Which solvable potential comes closest to a power plus a logarithm?

In the continuum in three dimensions, H = −∇² + V(r) (ħ = 1, mass ½), with V(r) = √r + 4 ln r. With n radial nodes, bound the levels (n = 0, ℓ = 0), (n = 0, ℓ = 1), (n = 1, ℓ = 0) and (n = 0, ℓ = 2) by pointwise comparison with solvable potentials. Errors, in brackets, are relative to the kinetic energy.

Bounds are rounded outwards (lower ones down, upper ones up). Errors and the gap come from the printed numbers.

Let U be V plus the centrifugal term. If U − W ≥ c everywhere, min–max puts each level above c plus W's level, and U − W ≤ c puts it below. Each c is proved in interval arithmetic, for rounded parameters. Only some of the forms tried are listed. On each side the last is the best, leaving aside any that barely improves on a simpler one. Errors are measured from the middle of the node count's interval.

For n = 0, ℓ = 0, U = √r + 4 ln r, and a validated node count gives 2.352 < E < 2.353, with a kinetic energy near 2.23.
- The Coulomb form, W = s(s − 1)/r² − b/r, has the level −b²/(2n + 2s)². With s = 1 and b = 2.97: W = −2.97/r and U − W ≥ 3.649, tightest at r ≈ 0.67. Adding −(2.97/2)² ≈ −2.205 gives E ≥ 1.44 (41%).
- The Pöschl–Teller form, W = α²s(s − 1)/sinh²(αr) − α²b(b + 1) sech²(αr), has the level −α²(b − s − 2n)² if b > s + 2n. With α = 1.1, s = 0.87 and b = 2.06: W = −0.136851/sinh²(1.1r) − 7.627356 sech²(1.1r) and U − W ≥ 3.766, tightest at r ≈ 0.27 and 1.2. Adding −(1.1·1.19)² ≈ −1.713 gives E ≥ 2.05 (14%).
- From below, the search found no gain from moving s away from 1 in the Coulomb form.
- The oscillator form, W = s(s − 1)/r² + b²r², has the level b(4n + 2s + 1). With s = 1 and b = 1.52: W = 2.3104r² and U − W ≤ −1.309, tightest at r ≈ 0.99. Adding 1.52·3 ≈ 4.560 gives E ≤ 3.26 (41%).
- The trigonometric Rosen–Morse form, W = s(s − 1)α²/sin²(αr) − bα cot(αr), has the level −b²/(2n + 2s)² + α²(n + s)² inside a wall at π/α. With α = 1, s = 1.29 and b = 3.48: W = 0.3741/sin²(r) − 3.48 cot(r) and U − W ≤ 2.753, tightest at r ≈ 0.36 and 1.3. Adding 1.29² − (3.48/2.58)² ≈ −0.155 gives E ≤ 2.60 (11%).
- From above, the search found no gain from moving s away from 1 in the oscillator form.
The gap is 25%. This is how far the two best curves lie from U:
r | 0.22 | 0.47 | 0.87 | 1.4 | 2
probability inside r | 2% | 15% | 50% | 85% | 98%
Pöschl–Teller, below | 0.136 | 0.272 | 0.138 | 0.072 | 0.793
trigonometric Rosen–Morse, above | 0.634 | 0.061 | 0.082 | 0.009 | 0.611

For n = 0, ℓ = 1, U = √r + 4 ln r + 2/r², and a validated node count gives 5.0442 < E < 5.0443, with a kinetic energy near 2.31.
- Coulomb, with s = 2 and b = 6.06: W = 2/r² − 6.06/r and U − W ≥ 6.85, tightest at r ≈ 1.3. Adding −(6.06/4)² ≈ −2.295 gives E ≥ 4.55 (21%).
- Pöschl–Teller, with α = 0.56, s = 1.72 and b = 4.13: W = 0.38836224/sinh²(0.56r) − 6.64421184 sech²(0.56r) and U − W ≥ 6.787, tightest at r ≈ 0.80 and 1.9. Adding −(0.56·2.41)² ≈ −1.8214 gives E ≥ 4.965 (3.4%).
- Oscillator, with s = 2 and b = 0.919: W = 2/r² + 0.844561r² and U − W ≤ 0.989, tightest at r ≈ 1.7. Adding 0.919·5 ≈ 4.595 gives E ≤ 5.59 (24%).
- Trigonometric Rosen–Morse, with α = 0.54, s = 2.46 and b = 7.01: W = 1.04731056/sin²(0.54r) − 3.7854 cot(0.54r) and U − W ≤ 5.3644, tightest at r ≈ 0.84 and 2.0. Adding 1.3284² − (7.01/4.92)² ≈ −0.265399 gives E ≤ 5.100 (2.4%).

For n = 1, ℓ = 0, U = √r + 4 ln r, and a validated node count gives 6.035 < E < 6.036, with a kinetic energy near 2.35.
- Coulomb, with s = 1 and b = 6.02: W = −6.02/r and U − W ≥ 6.82, tightest at r ≈ 1.3. Adding −(6.02/4)² ≈ −2.265 gives E ≥ 4.55 (63%).
- Pöschl–Teller, with α = 0.65, s = 0.81 and b = 4.28: W = −0.06502275/sinh²(0.65r) − 9.547824 sech²(0.65r) and U − W ≥ 6.603, tightest at r ≈ 0.29 and 2.3. Adding −(0.65·1.47)² ≈ −0.913 gives E ≥ 5.69 (15%).
- Oscillator, with s = 1 and b = 0.687: W = 0.471969r² and U − W ≤ 2.355, tightest at r ≈ 2.2. Adding 0.687·7 ≈ 4.809 gives E ≤ 7.17 (48%).
- Trigonometric Rosen–Morse, with α = 0.6, s = 1.48 and b = 5.21: W = 0.255744/sin²(0.6r) − 3.126 cot(0.6r) and U − W ≤ 5.216, tightest at r ≈ 0.39 and 2.6. Adding 1.488² − (5.21/4.96)² ≈ 1.111 gives E ≤ 6.33 (13%).

For n = 0, ℓ = 2, U = √r + 4 ln r + 6/r², and a validated node count gives 6.7750 < E < 6.7751, with a kinetic energy near 2.37.
- Coulomb, with s = 3 and b = 9.24: W = 6/r² − 9.24/r and U − W ≥ 8.806, tightest at r ≈ 2.0. Adding −(9.24/6)² ≈ −2.372 gives E ≥ 6.43 (15%).
- Pöschl–Teller, with α = 0.37, s = 2.57 and b = 6.47: W = 0.55237781/sinh²(0.37r) − 6.61650021 sech²(0.37r) and U − W ≥ 8.8212, tightest at r ≈ 1.3 and 2.7. Adding −(0.37·3.9)² ≈ −2.08225 gives E ≥ 6.738 (1.6%).
- Oscillator, with s = 3 and b = 0.682: W = 6/r² + 0.465124r² and U − W ≤ 2.39, tightest at r ≈ 2.3. Adding 0.682·7 ≈ 4.774 gives E ≤ 7.17 (17%).
- Trigonometric Rosen–Morse, with α = 0.37, s = 3.66 and b = 10.7: W = 1.33280364/sin²(0.37r) − 3.959 cot(0.37r) and U − W ≤ 7.1022, tightest at r ≈ 1.4 and 2.7. Adding 1.3542² − (10.7/7.32)² ≈ −0.3029 gives E ≤ 6.800 (1.1%).

By these comparisons, the step from (n = 0, ℓ = 1) up to (n = 1, ℓ = 0) is between 0.59 and 1.37, which proves their order.